Casimir inequalities for the spin-(½, ½, 1, ½, ½) Heisenberg chain of bow ties

Each cell n ∈ ℤ has spins aₙ, bₙ, cₙ, dₙ and fₙ of lengths ½, ½, 1, ½ and ½ (ħ = 1), and

H = Σₙ [4 (aₙ·cₙ + bₙ·cₙ + cₙ·dₙ + cₙ·fₙ) + 6 (aₙ·bₙ + dₙ·fₙ) + 3 (dₙ·aₙ₊₁ + fₙ·bₙ₊₁)].

Bound the ground-state energy per cell, e, in exact rationals by adding angular momenta.

Bounds and percentage ranges are rounded outwards (lower ends down, upper ends up). The gap and percentages come from the printed bounds.

Averaged over n, let x = ⟨aₙ·cₙ + bₙ·cₙ + cₙ·dₙ + cₙ·fₙ⟩/4, y = ⟨aₙ·bₙ + dₙ·fₙ⟩/2 and z = ⟨dₙ·aₙ₊₁ + fₙ·bₙ₊₁⟩/2, so that e = 16x + 12y + 6z. A block here is two groups of spins, with one coupling inside each and one between them. The pairs in a group of total length A add up to [A(A + 1) − Σs(s + 1)]/2, and groups of lengths A ≥ B have a scalar product in [−B(A + 1), AB]. A block's lowest level, averaged over its images under the lattice's symmetries, is a linear inequality on the means, and a linear program combines these.

Single bonds give x ≥ −1, y ≥ −3/4 and z ≥ −3/4, so e ≥ −16 − 9 − 9/2 = −59/2 = −29.5.

Blocks of three spins:
- With a₁ + b₁ of length 0 or 1, c₁·(a₁ + b₁) + 2 a₁·b₁ is at least 0 − 3/2 = −3/2 or −2 + 1/2 = −3/2, so x + y ≥ −3/4 (the last optimum had −7/4).
- d₁·(c₁ + a₂) ≥ −½×(3/2 + 1), so x + z ≥ −5/4 (was −7/4).
Then e = 12(x + y) + 4(x + z) + 2z ≥ −9 − 5 − 3/2 = −31/2 = −15.5. An optimal point is x = −1/2, y = −1/4, z = −3/4. Such blocks of four, five or six gain nothing in x, y and z alone.

Bring in the uncoupled p = ⟨dₙ·bₙ₊₁ + fₙ·aₙ₊₁⟩/2 and q = ⟨cₙ·aₙ₊₁ + cₙ·bₙ₊₁ + dₙ·cₙ₊₁ + fₙ·cₙ₊₁⟩/4, which must cancel in the end:
- c₁·(a₁ + b₁ + d₁ + f₁) ≥ −1×(2 + 1), so x ≥ −3/4.
- With c₁ + f₁ + a₂ of length 0, 1 or 2, 4 d₁·(c₁ + f₁ + a₂) + c₁·f₁ + c₁·a₂ + f₁·a₂ is at least 0 − 7/4 = −7/4, −4 − 3/4 = −19/4 or −6 + 5/4 = −19/4, so 5x + 4y + 4z + p + q ≥ −19/4.
- With c₁ + f₁ of length ½ or 3/2, −3 a₂·(c₁ + f₁) + c₁·f₁ is at least −3/4 − 1 = −7/4 or −9/4 + 1/2 = −7/4, so x − 3p − 3q ≥ −7/4.
Then e = 2x + 6(x + y) + (3/2)(5x + 4y + 4z + p + q) + (1/2)(x − 3p − 3q) ≥ −3/2 − 9/2 − 57/8 − 7/8 = −14. An optimal point is x = −3/4, y = 0, z = −1/3, p = −1/24, q = 3/8.

Bring in the uncoupled r = ⟨aₙ·fₙ + bₙ·dₙ⟩/2 and t = ⟨aₙ·dₙ + bₙ·fₙ⟩/2, which must cancel in the end:
- With a₁ + b₁ + d₁ + f₁ of length 0, 1 or 2, 2 c₁·(a₁ + b₁ + d₁ + f₁) + a₁·b₁ + a₁·d₁ + a₁·f₁ + b₁·d₁ + b₁·f₁ + d₁·f₁ is at least 0 − 3/2 = −3/2, −4 − 1/2 = −9/2 or −6 + 3/2 = −9/2, so 4x + y + r + t ≥ −9/4.
- With a₁ + b₁ of length 0 or 1, −2 d₁·(a₁ + b₁) + a₁·b₁ is at least 0 − 3/4 = −3/4 or −1 + 1/4 = −3/4, so y − 2r − 2t ≥ −3/4.
Then e = (24/5)(x + y) + (3/2)(5x + 4y + 4z + p + q) + (4/5)(4x + y + r + t) + (1/2)(x − 3p − 3q) + (2/5)(y − 2r − 2t) ≥ −18/5 − 57/8 − 9/5 − 7/8 − 3/10 = −137/10 = −13.7. An optimal point is x = −3/5, y = −3/20, z = −23/60, p = 1/12, q = 3/10, r = 1/20, t = 1/4.

All two-group blocks of up to six among seven consecutive spins (ordered a₁, b₁, c₁, d₁, f₁, a₂, …), with 12 unknowns, stay at −137/10. The uncoupled p, q, r and t were picked with hindsight, by trying subsets of the means in this program's certificate.

From above, take products of blocks in which two groups at full length are coupled to their least total spin. The projection theorem gives the moments, and a bond between blocks has their product. Periods of 1 and 2 cells were searched.
- Single spins, repeated every two cells: point a₁, b₁, d₁, f₁, c₂ up and c₁, a₂, b₂, d₂, f₂ down. Then x = −1/2, y = 1/4 and z = −1/4, so e ≤ −13/2 = −6.5.
- Pairs, repeated every two cells: couple a₁ with b₁ to a singlet, so that ⟨a₁·b₁⟩ = −3/4; likewise d₂ with f₂; couple c₁ with d₁ to total spin ½, pointing up, so that ⟨c₁·d₁⟩ = −1, ⟨cᶻ₁⟩ = 2/3 and ⟨dᶻ₁⟩ = −1/6; likewise c₂ with a₂, pointing down; point b₂ up and f₁ down. Then x = (4×0 − 2×1/3 − 2×1)/8 = −1/3, y = (−2×3/4 + 2×1/12)/4 = −1/3 and z = (−1/36 + 2×0 − 1/4)/4 = −5/72, so e ≤ −39/4 = −9.75.
- Up to five spins, repeated every cell: couple a₁ with b₁ to a singlet, so that ⟨a₁·b₁⟩ = −3/4; couple c₁ with d₁ + f₁ (spin 1) to a singlet, so that, for example, ⟨c₁·d₁⟩ = −1. Then x = (2×0 − 2×1)/4 = −1/2, y = (−3/4 + 1/4)/2 = −1/4 and z = 0, so e ≤ −11.

Numerically, weighted clusters of 11 spins certify e ≥ −12.205 (0.2 s for the best cluster tried), and a matrix-product state of bond dimension 32 certifies e ≤ −11.985 (1 s). The gap between the rational bounds −137/10 and −11 is 2.70, about 23% of |e| ≈ 11.985. By the numerical bounds, the rational lower bound's own error is 55 to 64% of that gap.

The matrix-product state has x = −0.4969, y = −0.1545, z = −0.3634, p = 0.0833, q = 0.1933, r = 0.0554 and t = 0.0554 (uncertified). Its excess over −137/10 is the sum of each inequality's slack times its multiplier:

inequality | slack | multiplier | product
x + y ≥ −3/4 | 0.0986 | 24/5 | 0.4733
5x + 4y + 4z + p + q ≥ −19/4 | 0.4705 | 3/2 | 0.7058
4x + y + r + t ≥ −9/4 | 0.2187 | 4/5 | 0.1750
x − 3p − 3q ≥ −7/4 | 0.4233 | 1/2 | 0.2117
y − 2r − 2t ≥ −3/4 | 0.3739 | 2/5 | 0.1496

These products, from the rounded means, add up to 1.7154.

With coupling J on the z bonds, e = 16x + 12y + 2Jz. Leaving out the uncoupled pairs, the inequalities above give:

J | optimal x, y, z | e ≥
0 to 2 | −3/4, 0, −1/2 | −12 − J
2 to 24 | −1/2, −1/4, −3/4 | −11 − (3/2)J